Adsorbed layer on the centred square lattice, with V₁, V₂, V₂′, V₃, ε_A and ε_B

The infinite centred square lattice consists of the integer points (x, y), of type A where x + y is even and B where it is odd, with metric R² = x² + y². Each site has an occupation n = 0 or 1, and H = Σ V nᵢnⱼ, counting each pair once, with couplings labelled by symmetry class. A particle also costs ε_A on type A and ε_B on type B. The particles model adatoms on the top (A) and hollow (B) sites of an fcc(100) face, ignoring any lower symmetry of the substrate.

class | R² | example | pairs per site
1 | 1 | (0,0) to (1,0), A–B | 2
2 | 2 | (0,0) to (1,1), A–A | 1
2′ | 2 | (1,0) to (0,1), B–B | 1
3 | 4 | (0,0) to (2,0), A–A | 1

Bound the least energy per site E₀ at each coverage θ from 0 to 1, for (V₁, V₂, V₂′, V₃, ε_A, ε_B) = (12, 2, −10, 3, 0, 5), (5, 2, 1, 1, 0, 0) and (3, −1, 1, 1, 1, 0).

With spatial averages θ = ⟨n⟩ and P = ⟨nᵢnⱼ⟩, the energy per site is E = 2V₁P₁ + V₂P₂ + V₂′P₂′ + V₃P₃ + (1/2)ε_A θ_A + (1/2)ε_B θ_B. An inequality that holds in every state of a small cluster can be averaged over all the cluster's symmetry images. That makes it a linear constraint on these moments in any configuration, periodic or not. Below, a, b, c, … are the values on a cluster's sites, in order, and brackets give the classes of their pairs. Coexisting domains of two structures attain the chord between their points (θ, E). Kanamori's method proves a chord to be E₀ by writing E minus the chord as a sum of nonnegative terms. Overall θ = (θ_A + θ_B)/2.

For (12, 2, −10, 3, 0, 5), E = (5/2)θ_B + 24P₁ + 2P₂ − 10P₂′ + 3P₃. A search of periodic cells suggests these structures, with moments (θ_A, θ_B, P₁, P₂, P₂′, P₃):
I: the empty lattice; (0, 0, 0, 0, 0, 0); θ = 0, E = 0
II: vacancies on type A and particles on type B; (0, 1, 0, 0, 1, 0); θ = 1/2, E = −15/2
III: vacancies only at (0,0), (1,1), (1,3), with periods (2,2), (2,−2) (8-site 2×2 cell); (1/4, 1, 1/4, 0, 1, 0); θ = 5/8, E = −3/2
IV: vacancies only where x − y ≡ 0 mod 4 (4-site cell); (1/2, 1, 1/2, 1/4, 1, 0); θ = 3/4, E = 5
V: vacancies only at (0,0), with periods (2,2), (2,−2) (8-site 2×2 cell); (3/4, 1, 3/4, 1/2, 1, 1/2); θ = 7/8, E = 13
VI: the full lattice; (1, 1, 1, 1, 1, 1); θ = 1, E = 43/2

On the pair a (1,0), b (0,1) [types BB; in class 2′], L₁ = ⟨b(1−a)⟩ = θ_B − P₂′ ≥ 0.
Chord I–II is exact, as E + 15θ = 10L₁ + (15/2)θ_A + 24P₁ + 2P₂ + 3P₃ ≥ 0.
On (0,0), (1,0) [types AB; in class 1], L₂ = ⟨(1−a)(1−b)⟩ = 1 − θ_A − θ_B + P₁ ≥ 0.
Chord II–III is exact, as E − (48θ − 63/2) = (5/2)L₁ + 24L₂ + 2P₂ + (15/2)(1 − P₂′) + 3P₃ ≥ 0.
On the square a (1,−1), b (0,0), c (2,0), d (1,1) [types AAAA; ab, ac, bd, cd in class 2; ad, bc in 3], the integer N = a+b+c+d has ⟨N⟩ = 4θ_A and ⟨N²⟩ = 4θ_A + 8P₂ + 4P₃, so (N−1)(N−2) ≥ 0 gives L₃ = 1 − 4θ_A + 4P₂ + 2P₃ ≥ 0.
Chord III–IV is exact, as E − (52θ − 34) = (1/2)L₁ + 24L₂ + (1/2)L₃ + (19/2)(1 − P₂′) + 2P₃ ≥ 0.
On (0,0), (2,0) [types AA; in class 3], L₄ = ⟨(1−a)(1−b)⟩ = 1 − 2θ_A + P₃ ≥ 0.
On the sites of L₃, N = a+b+c+d has ⟨N⟩ = 4θ_A and ⟨N²⟩ = 4θ_A + 8P₂ + 4P₃, so (N−2)(N−3) ≥ 0 gives L₅ = 3 − 8θ_A + 4P₂ + 2P₃ ≥ 0.
Chord IV–V is exact, as E − (64θ − 43) = 24L₂ + 2L₄ + (1/2)L₅ + (11/2)(1 − θ_B) + 10(1 − P₂′) ≥ 0.
On (0,0), (1,1) [types AA; in class 2], L₆ = ⟨(1−a)(1−b)⟩ = 1 − 2θ_A + P₂ ≥ 0.
Chord V–VI is exact, as E − (68θ − 93/2) = 24L₂ + 3L₄ + 2L₆ + (15/2)(1 − θ_B) + 10(1 − P₂′) ≥ 0.

So at chemical potential μ the ground state has θ = 1/2 for −15 < μ < 48, θ = 5/8 for 48 < μ < 52, θ = 3/4 for 52 < μ < 64 and θ = 7/8 for 64 < μ < 68. A linear program at fixed θ also bounds E₀, starting from the range that the one-site moments leave each term alone (Fréchet's inequalities). The table gives its bound at the θ of II, III, IV and V as larger clusters are admitted, and the worst gap there, relative to the 27/2 by which II beats a random arrangement with the same θ, which has E = 6.

θ | 1/2 | 5/8 | 3/4 | 7/8 | gap
each term alone (Fréchet) | −15/2 | −3/2 | 9/2 | 13 | 3.7%
plus L on ≤ 4 sites | −15/2 | −3/2 | 5 | 13 | 0

For (5, 2, 1, 1, 0, 0), E = 10P₁ + 2P₂ + P₂′ + P₃. The candidates are:
I: θ = 0, E = 0
VII: particles only at (1,0), with periods (2,0), (0,2) (4-site √2×√2 cell); (0, 1/2, 0, 0, 0, 0); θ = 1/4, E = 0
II: θ = 1/2, E = 1
III: θ = 5/8, E = 7/2
VIII: vacancies only at (0,0), with periods (2,0), (0,2) (4-site √2×√2 cell); (1/2, 1, 1/2, 0, 1, 1/2); θ = 3/4, E = 13/2
V: θ = 7/8, E = 10
VI: θ = 1, E = 14

Chord I–VII is exact, as E = 10P₁ + 2P₂ + P₂′ + P₃ ≥ 0.
On the square a (0,0), b (1,0), c (0,1), d (1,1) [types ABBA; ab, ac, bd, cd in 1; ad in 2; bc in 2′], N = a+b+c+d has ⟨N⟩ = 2θ_A + 2θ_B and ⟨N²⟩ = 2θ_A + 2θ_B + 8P₁ + 2P₂ + 2P₂′, so (N−1)(N−2) ≥ 0 gives L₇ = 1 − 2θ_A − 2θ_B + 4P₁ + P₂ + P₂′ ≥ 0.
Chord VII–II is exact, as E − (4θ − 1) = L₇ + 6P₁ + P₂ + P₃ ≥ 0.
On the sites of L₁, L₈ = ⟨(1−a)(1−b)⟩ = 1 − 2θ_B + P₂′ ≥ 0.
On (0,0), (1,0), (1,1) [types ABA; ab, bc in 1; ac in 2], (a+b+c−1)(a+b+c−2) ≥ 0 gives L₉ = 1 − 2θ_A − θ_B + 2P₁ + P₂ ≥ 0.
Chord II–III is exact, as E − (20θ − 9) = 6L₂ + L₈ + 2L₉ + P₃ ≥ 0.
Chord III–VIII is exact, as E − (24θ − 23/2) = 10L₂ + (1/2)L₃ + L₈ ≥ 0.
Chord VIII–V is exact, as E − (28θ − 29/2) = 10L₂ + (1/2)L₅ + L₈ + 2(1 − θ_B) ≥ 0.
Chord V–VI is exact, as E − (32θ − 18) = 10L₂ + L₄ + 2L₆ + L₈ + 4(1 − θ_B) ≥ 0.
So θ = 1/4 for 0 < μ < 4, θ = 1/2 for 4 < μ < 20, θ = 5/8 for 20 < μ < 24, θ = 3/4 for 24 < μ < 28 and θ = 7/8 for 28 < μ < 32.

For (3, −1, 1, 1, 1, 0), E = (1/2)θ_A + 6P₁ − P₂ + P₂′ + P₃. The candidates are:
I: θ = 0, E = 0
VII: θ = 1/4, E = 0
IX: particles on type A and vacancies on type B; (1, 0, 0, 1, 0, 1); θ = 1/2, E = 1/2
X: vacancies only at (1,0), with periods (2,0), (0,2) (4-site √2×√2 cell); (1, 1/2, 1/2, 1, 0, 1); θ = 3/4, E = 7/2
VI: θ = 1, E = 15/2

On (0,0), (2,0), (1,1) [types AAA; ac, bc in 2; ab in 3], (a+b−c)(a+b−c−1) ≥ 0 gives L₁₀ = θ_A − 2P₂ + P₃ ≥ 0.
Chord I–VII is exact, as E = (1/2)L₁₀ + 6P₁ + P₂′ + (1/2)P₃ ≥ 0.
On a (0,0), b (1,0), c (2,0), d (0,1), e (1,1), f (2,1), g (1,2) [types ABABABB], add these lines, whose means follow the arrows:
  e − (a + c) → −θ_A
  g − (b + d + f) → −2θ_B
  2(ab + bc) + ad + cf + eg − be → 6P₁
  −(ae + ce) → −2P₂
  bd + bf → 2P₂′
  2ac → 2P₃
  df − bg → 0, in a further class 3′, with R² = 4
  af + cd − (ag + cg) → 0, in a further class 4, with R² = 5
Over 2⁷ states the least sum is −1, so L₁₁ = 1 − θ_A − 2θ_B + 6P₁ − 2P₂ + 2P₂′ + 2P₃ ≥ 0.
Chord VII–IX is exact, as E − (2θ − 1/2) = (1/2)L₁₁ + 3P₁ ≥ 0.
On (0,0), (1,0), (0,1) [types ABB; ab, ac in 1; bc in 2′], (a+b+c−1)(a+b+c−2) ≥ 0 gives L₁₂ = 1 − θ_A − 2θ_B + 2P₁ + P₂′ ≥ 0.
Chord IX–X is exact, as E − (12θ − 11/2) = 4L₂ + (1/2)L₄ + (1/2)L₁₀ + L₁₂ ≥ 0.
Chord X–VI is exact, as E − (16θ − 17/2) = 6L₂ + (5/6)L₄ + L₈ + (1/6)L₁₀ + (2/3)(1 − P₂) ≥ 0.
So θ = 1/4 for 0 < μ < 2, θ = 1/2 for 2 < μ < 12 and θ = 3/4 for 12 < μ < 16.

The searches whose results were kept took 0.4 s.